Ground-state phase diagram of the Ising model on the compressed body-centred tetragonal lattice

The infinite compressed body-centred tetragonal lattice consists of the integer points (x, y, z) with all three coordinates even or all odd, with metric R² = 2x² + 2y² + z². Each site has a spin σ = ±1, and H = Σ J σᵢσⱼ, counting each pair once, with couplings labelled by symmetry class.

class | R² | example | pairs per site
1 | 4 | (0,0,0) to (0,0,2) | 1
2 | 5 | (0,0,0) to (1,1,1) | 4
5 | 13 | (0,0,0) to (1,1,3) | 4
6′ | 16 | (0,0,0) to (0,0,4), Δz = ±4 | 1

Bound the ground-state energy per site, E₀, for all real J₁, J₂, J₅ and J₆′.

With spatial averages C = ⟨σᵢσⱼ⟩, the energy per site is E = J₁C₁ + 4J₂C₂ + 4J₅C₅ + J₆′C₆′. An inequality that holds in every state of a small cluster can be averaged over all the cluster's symmetry images. That makes it a linear constraint on these moments in any configuration, periodic or not. Below, a, b, c, … are the values on a cluster's sites, in order, and brackets give the classes of their pairs.

On the straight row a (0,0,−2), b (0,0,0), c (0,0,2) [ab, bc in class 1; ac in 6′], ⟨(a−b+c)²⟩ = 3 − 4C₁ + 2C₆′ ≥ 1, as the sum is odd, so L₁ = 1 − 2C₁ + C₆′ ≥ 0.
On the triangle a (0,0,−2), b (0,0,0), c (1,1,1) [ab in 1; bc in 2; ac in 5], (a−b+c)² ≥ 1 gives L₂ = 1 − C₁ − C₂ + C₅ ≥ 0.
On the sites of L₂, (b+c−a)² ≥ 1 gives L₃ = 1 − C₁ + C₂ − C₅ ≥ 0.
On (0,0,0), (1,1,1), (0,0,4) [ab in 2; bc in 5; ac in 6′], (a−b+c)² ≥ 1 gives L₄ = 1 − C₂ − C₅ + C₆′ ≥ 0.
On the sites of L₄, (b+c−a)² ≥ 1 gives L₅ = 1 − C₂ + C₅ − C₆′ ≥ 0.
On the sites of L₄, (a+b−c)² ≥ 1 gives L₆ = 1 + C₂ − C₅ − C₆′ ≥ 0.
On the sites of L₄, (a+b+c)² ≥ 1 gives L₇ = 1 + C₂ + C₅ + C₆′ ≥ 0.
On (0,0,0), (1,1,1), (0,0,2) [ac in 1; ab, bc in 2], (a−b+c)² ≥ 1 gives L₈ = 1 + C₁ − 2C₂ ≥ 0.
On the sites of L₈, (a+b+c)² ≥ 1 gives L₉ = 1 + C₁ + 2C₂ ≥ 0.
On the sites of L₁, (a+b+c)² ≥ 1 gives L₁₀ = 1 + 2C₁ + C₆′ ≥ 0.
On a (0,0,−2), b (1,1,−1), c (0,0,0), d (1,1,1), e (0,0,2) [ac, bd, ce in 1; ab, bc, cd, de in 2; ad, be in 5; ae in 6′], ⟨(a−b+c−d+e)²⟩ = 5 + 6C₁ − 8C₂ − 4C₅ + 2C₆′ ≥ 1, so L₁₁ = 2 + 3C₁ − 4C₂ − 2C₅ + C₆′ ≥ 0.
On the sites of L₁₁, ⟨(a+b+c+d+e)²⟩ = 5 + 6C₁ + 8C₂ + 4C₅ + 2C₆′ ≥ 1, so L₁₂ = 2 + 3C₁ + 4C₂ + 2C₅ + C₆′ ≥ 0.

These enclose a polytope with 7 vertices. As E is linear, its least value at a vertex bounds E₀ from below.

vertex | k with Lₖ = 0 | C₁ | C₂ | C₅ | C₆′ | E
I | 1, 2, 3, 4, 5, 6, 8, 11 | 1 | 1 | 1 | 1 | J₁ + 4J₂ + 4J₅ + J₆′
II | 1, 2, 3, 5, 6, 7, 9, 12 | 1 | −1 | −1 | 1 | J₁ − 4J₂ − 4J₅ + J₆′
III | 5, 6, 8, 9, 10, 11, 12 | −1 | 0 | 0 | 1 | J₆′ − J₁
IV | 3, 4, 6, 9, 10, 11 | −1/3 | −1/3 | 1 | −1/3 | (12J₅ − J₁ − 4J₂ − J₆′)/3
V | 1, 2, 4, 7, 8, 10, 11 | 0 | 1/2 | −1/2 | −1 | 2J₂ − 2J₅ − J₆′
VI | 1, 3, 4, 7, 9, 10, 12 | 0 | −1/2 | 1/2 | −1 | 2J₅ − 2J₂ − J₆′
VII | 2, 5, 7, 8, 10, 12 | −1/3 | 1/3 | −1 | −1/3 | (4J₂ − J₁ − 12J₅ − J₆′)/3

Periodic structures realize these:
I: σ = +1 everywhere.
II: σ = −1 only where x ≡ 0 mod 2 (2-site cell).
III: σ = −1 only where x − z ≡ 0 mod 4 (2-site cell).
IV: σ = −1 only where z ≡ 0 mod 3 (3-site cell).
V: σ = −1 only where x − z ≡ 0, 2 mod 8 (4-site cell).
VI: σ = −1 only where 3x − z ≡ 0, 2 mod 8 (4-site cell).
VII: σ = −1 only where z ≡ 0, 1, 2 mod 6 (6-site cell).

As all 7 are realized, the bound is always exact. A realized vertex is a ground state wherever no adjacent vertex (in brackets) is lower, for example:
V: J₁ + 2J₂ + 6J₅ + 2J₆′ ≥ 0 (I), J₁ + 2J₆′ ≥ 6J₂ + 2J₅ (II), 2J₅ + 2J₆′ ≥ J₁ + 2J₂ (III), 18J₅ + 2J₆′ ≥ J₁ + 10J₂ (IV), J₅ ≥ J₂ (VI), 2J₆′ ≥ J₁ + 2J₂ + 6J₅ (VII).
VI: J₁ + 6J₂ + 2J₅ + 2J₆′ ≥ 0 (I), J₁ + 2J₆′ ≥ 2J₂ + 6J₅ (II), 2J₂ + 2J₆′ ≥ J₁ + 2J₅ (III), 2J₂ + 6J₅ + 2J₆′ ≥ J₁ (IV), J₂ ≥ J₅ (V), 10J₂ + 2J₆′ ≥ J₁ + 18J₅ (VII).
VII: J₁ + 2J₂ + 6J₅ + J₆′ ≥ 0 (I), J₁ + J₆′ ≥ 4J₂ (II), 6J₅ + 2J₆′ ≥ J₁ + 2J₂ (III), J₁ + 2J₂ + 6J₅ ≥ 2J₆′ (V), J₁ + 18J₅ ≥ 10J₂ + 2J₆′ (VI).

The last table starts from the box in which each moment has its own range, and admits the Lₖ by cluster size. It counts the region's vertices and those that a structure realizes. The searches whose results were kept took 0.9 s.

inequalities | vertices | realized | relative volume
none | 16 | 2 | 12.0
up to 3 sites | 9 | 7 | 1.20
up to 5 sites | 7 | 7 | 1.00